Ground-state conditions on ⟨Z⟩ for the spin-1/2 XY model in a field on the triangle-decorated PtS net, J = (1, 1, 1), h = 1

Spins 1/2 with Pauli matrices X, Y, Z sit on the infinite PtS net with an extra site joined to both ends of every bond. Its 3D cell has twelve sites (A1, A2, B1, B2, C1 to C8), and B1(0,−1,0) is B1 shifted by (0,−1,0) cells. Each cell's 24 bonds form three symmetry classes:
class 1, J₁ = 1: A1–B1, A1–B1(0,−1,0), A1–B2(0,0,1), A1–B2(0,−1,1), A2–B1, A2–B1(−1,0,0), A2–B2, A2–B2(−1,0,0) (original bonds, making a connected net)
class 2, J₂ = 1: A1–C2(0,−1,1), A1–C4, A1–C6, A1–C7, A2–C1, A2–C3, A2–C5(−1,0,0), A2–C8 (making four-arm stars)
class 3, J₃ = 1: B1–C1, B1–C3(1,0,0), B1–C6(0,1,0), B1–C7, B2–C2, B2–C4(0,0,−1), B2–C5, B2–C8 (making four-arm stars)
H = Σ J (XᵢXⱼ + YᵢYⱼ) − h Σ Zᵢ counts each bond once, with h = 1. Bound m(A), the mean of ⟨Z⟩ over the A sites, from both sides, for every periodic state that has the least energy per site, e.

Bounds and ranges are rounded outwards (lower ends down, upper ends up), and a tiny safety margin can shift even round values. Widths and percentages come from the printed numbers.

Let t₁, t₂, t₃ be the means of ⟨XX + YY⟩ over each class and m(A), m(B), m(C) those of ⟨Z⟩ over each letter's sites. Then e = (2/3)t₁ + (2/3)t₂ + (2/3)t₃ − (1/6)m(A) − (1/6)m(B) − (2/3)m(C). Averaged over spin rotations about z, a bond has ⟨XX⟩ = ⟨YY⟩ = t/2. A ground state is stationary, ⟨[H, O]⟩ = 0 for any local O. It is also stable, ⟨P†[H, P]⟩ ≥ 0, as no local operator P can lower its energy (Bratteli–Kishimoto–Robinson). Both conditions are linear in the state, so they survive averaging over symmetries.

Call A1 site 0 and its neighbours B1, B1(0,−1,0), B2(0,0,1), B2(0,−1,1), C4, C6, C7, C2(0,−1,1) sites 1 to 8. Then
  [H, X₀]/2i = −Y₀ − Z₀Y₁ − Z₀Y₂ − Z₀Y₃ − Z₀Y₄ − Z₀Y₅ − Z₀Y₆ − Z₀Y₇ − Z₀Y₈
  [H, Y₀]/2i = X₀ + Z₀X₁ + Z₀X₂ + Z₀X₃ + Z₀X₄ + Z₀X₅ + Z₀X₆ + Z₀X₇ + Z₀X₈
For P = aX₀ + ibY₀, stability reads a²(m(A) − 2t₁ − 2t₂) + 2ab(−1) + b²(m(A) − 2t₁ − 2t₂) ≥ 0 for all real a and b. In particular a = ±b gives 2m(A) − 4t₁ − 4t₂ − 2 ≥ 0 and 2m(A) − 4t₁ − 4t₂ + 2 ≥ 0.

Any state bounds e from above. These repeat a unit along the given cell vectors, perhaps with commuting or disjoint gates on top, so that interval arithmetic can evaluate them on the infinite lattice.
optimized unit | repeated by | e ≤
twelve unentangled spins | (1,0,0) (0,1,0) (0,0,1) | −1.375 + 10⁻⁶
twelve spins with 24 commuting gates exp(−iθSᶻSᶻ), one a bond, in local axes | (1,0,0) (0,1,0) (0,0,1) | −1.4893
one 16-site and one 8-site cluster | (1,0,0) (0,1,1) (0,1,−1) | −1.4807
one 14-site and one 10-site cluster joined by five 4-site gates | (1,0,0) (0,2,0) (0,0,1) | −1.5389

The matrix ⟨P†Q⟩ over any list of operators is positive semidefinite in every state. A ground state averaged over symmetries keeps its energy, so entries can be equated under translations and 16 point operations, and many vanish or coincide by spin symmetries and time reversal. Optimizing over the remaining entries, or moments, is a semidefinite program, whose dual certificate is verified in interval arithmetic. Lists are centred on A1, B1 and C1, with 1 included, and reach is the sum of an operator's sites' distances from the centre, in bonds. This positivity uses X, Y, Z to reach 2 (93+93+45); H's own bond strings to reach 3 (72+72+30); other Pauli strings on bonds to reach 2 (84+84+21). Stability uses X, Y, Z to reach 1 (27+27+9); bond strings to reach 1 (72+72+18). The equations come from those short products O of two listed operators whose commutator needs no new moment. Each row minimizes and maximizes m(A), and also e where no trial energy is assumed.
row | constraints | moments | equations | m(A) | width, of the possible 2 | e | seconds for m(A)
1 | positivity, and e at most the unentangled state's | 1043 | 0 | −0.779 to 0.986 | 88% | ≥ −1.6324 | 2
2 | positivity, and e at most the best trial state's | 1043 | 0 | −0.490 to 0.644 | 57% | ≥ −1.6324 | 3
3 | positivity and stationarity, with no trial state | 1043 | 16 | −1.000 to 1.000 | 100% | −1.6184 to 2.3816 | 2
4 | row 3, and stability for P on one site | 1043 | 16 | −0.691 to 1.000 | 85% | −1.6184 to −0.9999 | 2
5 | row 3, and stability for sums of one-site operators | 1043 | 16 | −0.596 to 0.997 | 80% | −1.6184 to −0.9999 | 3
6 | row 5, with bond strings in those sums | 1327 | 41 | −0.322 to 0.866 | 59% | −1.6184 to −1.2112 | 5
7 | row 6 without stationarity | 1327 | 0 | −0.494 to 0.910 | 70% | −1.6318 to −1.1232 | 5
8 | row 6, and e at most the best trial state's | 1327 | 41 | −0.303 to 0.554 | 43% | ≥ −1.6184 | 4
9 | row 8 with longer lists | 3482 | 235 | −0.301 to 0.550 | 43% | ≥ −1.6184 | 35

Row 9 takes X, Y, Z to reach 2 (93+93+45) for stability. The trial energy alone (row 2) leaves a window of 1.134, stability and stationarity alone (row 6) leave 1.188, and together (row 8) they leave 0.857. With no wavefunction at all, the conditions prove e ≤ −1.2112, which is weaker than even the unentangled state.

The rows' certificates aren't printed. Row 3 gives the best lower bound on e, and a trial state the best upper one. So −1.6184 ≤ e ≤ −1.5389, which is 0.1639 to 0.2434 below the unentangled state's −1.375.
The result is −0.301 ≤ m(A) ≤ 0.550, from row 9. The unentangled state has 0.250, and the best trial state has 0.035. Row 8 also bounds other symmetry-averaged means:
mean | proved range
t₁ | −1.122 to −0.209
t₂ | −0.796 to 0.134
t₃ | −0.796 to 0.134
XX on A1–C2(0,0,1) (2 steps apart) | −0.334 to 0.476
XX on A1–C1 (2 steps apart) | −0.292 to 0.444
XX on A1–C3 (3 steps apart) | −0.542 to 0.529

At other fields, row 6 needs no trial state to give:
h | m(A) | e | width of e's range, relative to its lower end
0.25 | −0.532 to 0.842 | −1.3111 to −0.8810 | 33%
0.5 | −0.442 to 0.942 | −1.3750 to −0.9335 | 32%
0.75 | −0.377 to 0.898 | −1.4820 to −1.0415 | 30%
1.25 | −0.274 to 0.874 | −1.7722 to −1.3904 | 22%
1.5 | −0.238 to 0.892 | −1.9376 to −1.5708 | 19%
2 | −0.192 to 0.946 | −2.2965 to −2.0063 | 13%